The order of the low levels of OBe¹⁰⁺ at R = 0.5 bohr

Two electrons move in the continuum around fixed nuclei: O and Be are a distance R apart, where R = 0.5. In atomic units Ĥ = h₁ + h₂ + 1/r₁₂, with h = −∇²/2 − 8/r_O − 4/r_Be. Energies omit the nuclear repulsion, 32/0.5 = 64. The point group is C∞v, of whose rotations about the z axis only multiples of 45° are used to sort the states. Levels are numbered 1¹Σ⁺, 2¹Σ⁺, … in each sector. How much of their order can be proved?

Bounds are rounded outwards (lower ones down, upper ones up). Gaps come from the printed numbers.

The states of h below −3.5 are counted by the eigenvalues above 1 of its Birman–Schwinger kernel. Expanding that in 1300 Sturmians, with a bound on the rest, shows that eigenvalue number 31 is at most 0.951, so there are only 30: 10×σ + 6×π + 3×δ + φ. Gaussian orbitals |i⟩ approximate those, and 2×σ + 2×π more allow for correlation. Bounds on their residuals prove h ≥ Σ eᵢ|i⟩⟨i| − 3.5(1 − P), where P projects on all 36. These are the main ones used below, with their radius about the centre of charge, their mean inverse distance from each kind of centre (which shows where they sit) and their e:

orbital | √⟨r²⟩ | ⟨1/r_O⟩ | ⟨1/r_Be⟩ | e
1σ | 0.264 | 7.90 | 2.13 | −40.203
2σ | 0.445 | 2.51 | 4.62 | −21.525
1π | 0.575 | 2.26 | 1.78 | −14.395
3σ | 0.761 | 2.19 | 1.24 | −12.595
4σ | 0.80 | 1.70 | 1.84 | −9.141
5σ | 1.1 | 1.21 | 1.56 | −8.587
2π | 0.92 | 1.35 | 1.41 | −8.203
1δ | 1.0 | 1.19 | 1.11 | −7.413
3π | 1.3 | 1.10 | 0.95 | −6.900
6σ | 1.5 | 1.05 | 0.74 | −6.222

Without repulsion a configuration has its bare energy, the sum of its e. A state with an electron outside P is only known to lie above −40.203 − 3.5 = −43.703, a ceiling on every bound from these orbitals. Bazley's projection restores part of the repulsion: by Cauchy–Schwarz, 1/r₁₂ is at least the operator that is (Q r₁₂ Q)⁻¹ on a set Q of configurations and 0 elsewhere, so that replacement lowers every level. Here Q holds all 1296 products, and the true Ĥ in the same space gives upper bounds (18 s). Each gap is relative to the level's distance below the one-electron ion at −40.195.

level | leading configuration (uncertified) | its bare energy | lower | upper | gap
1¹Σ⁺ | (1σ)² over 99% | −40.203 − 40.203 = −80.406 | −76.136 | −75.611 | 1.5%
1³Σ⁺ | 1σ 2σ over 99% | −40.203 − 21.525 = −61.728 | −59.818 | −59.732 | 0.44%
2¹Σ⁺ | 1σ 2σ 99% | −40.203 − 21.525 = −61.728 | −59.452 | −59.182 | 1.4%
1³Π | 1σ 1π over 99% | −40.203 − 14.395 = −54.598 | −52.694 | −52.632 | 0.50%
1¹Π | 1σ 1π 98% | −40.203 − 14.395 = −54.598 | −52.481 | −52.337 | 1.2%
2³Σ⁺ | 1σ 3σ 99% | −40.203 − 12.595 = −52.798 | −51.162 | −51.114 | 0.44%
3¹Σ⁺ | 1σ 3σ 98% | −40.203 − 12.595 = −52.798 | −50.941 | −50.804 | 1.3%
3³Σ⁺ | 1σ 4σ 85% | −40.203 − 9.141 = −49.344 | −47.941 | −47.860 | 1.1%
4¹Σ⁺ | 1σ 4σ 97% | −40.203 − 9.141 = −49.344 | −47.851 | −47.702 | 2.0%
4³Σ⁺ | 1σ 5σ 86% | −40.203 − 8.587 = −48.790 | −47.763 | −47.666 | 1.3%
5¹Σ⁺ | 1σ 5σ 98% | −40.203 − 8.587 = −48.790 | −47.742 | −47.605 | 1.8%
2³Π | 1σ 2π 98% | −40.203 − 8.203 = −48.406 | −47.175 | −47.117 | 0.84%
2¹Π | 1σ 2π 98% | −40.203 − 8.203 = −48.406 | −47.145 | −47.072 | 1.1%
1³Δ | 1σ 1δ 98% | −40.203 − 7.413 = −47.616 | −46.554 | −46.458 | 1.5%
1¹Δ | 1σ 1δ 98% | −40.203 − 7.413 = −47.616 | −46.552 | −46.449 | 1.6%
3³Π | 1σ 3π 98% | −40.203 − 6.900 = −47.103 | −46.123 | −46.082 | 0.70%
3¹Π | 1σ 3π 97% | −40.203 − 6.900 = −47.103 | −46.074 | −46.003 | 1.2%
5³Σ⁺ | 1σ 6σ 98% | −40.203 − 6.222 = −46.425 | −45.562 | −45.516 | 0.86%

The same calculation puts every other level at −45.499 or above, so exactly 5·1 + 4·2 + 5·3 + 4·6 = 52 states lie lower, counting each level's spin and spatial degeneracy. The proved order is 1¹Σ⁺ < 1³Σ⁺ < 2¹Σ⁺ < 1³Π < 1¹Π < 2³Σ⁺ < 3¹Σ⁺ < 3³Σ⁺ < {4¹Σ⁺, 4³Σ⁺, 5¹Σ⁺} < {2³Π, 2¹Π} < {1³Δ, 1¹Δ} < 3³Π < 3¹Π < 5³Σ⁺, with overlapping enclosures in braces.

Separate Temple–Lehmann bounds with correlated Gaussians narrow 1¹Σ⁺ to [−75.62992, −75.629813], 1³Σ⁺ to [−59.738302, −59.738062], 2¹Σ⁺ to [−59.20234, −59.20167] and 1³Π to [−52.63864, −52.63745].

Where one configuration makes up at least half of both a triplet and a singlet of the same symmetry, the best of these enclosures test Hund's rule. The means are those of the pure configuration in each spin:

configuration | levels | ⟨r₁₂⟩ | ⟨1/r₁₂⟩ | singlet − triplet | lower level
1σ 2σ | 1³Σ⁺, 2¹Σ⁺ | 0.570, 0.519 | 2.01, 2.57 | [0.535722, 0.536632] | triplet
1σ 1π | 1³Π, 1¹Π | 0.594, 0.552 | 2.00, 2.36 | [0.15645, 0.30164] | triplet
1σ 3σ | 2³Σ⁺, 3¹Σ⁺ | 0.692, 0.674 | 1.72, 2.08 | [0.173, 0.358] | triplet
1σ 4σ | 3³Σ⁺, 4¹Σ⁺ | 0.799, 0.788 | 1.54, 1.71 | [0.009, 0.239] | triplet
1σ 5σ | 4³Σ⁺, 5¹Σ⁺ | 1.09, 1.08 | 1.10, 1.19 | [−0.076, 0.158] | undecided
1σ 2π | 2³Π, 2¹Π | 0.912, 0.909 | 1.31, 1.37 | [−0.028, 0.103] | undecided
1σ 1δ | 1³Δ, 1¹Δ | 0.988, 0.987 | 1.18, 1.19 | [−0.094, 0.105] | undecided
1σ 3π | 3³Π, 3¹Π | 1.22, 1.21 | 1.03, 1.12 | [0.008, 0.120] | triplet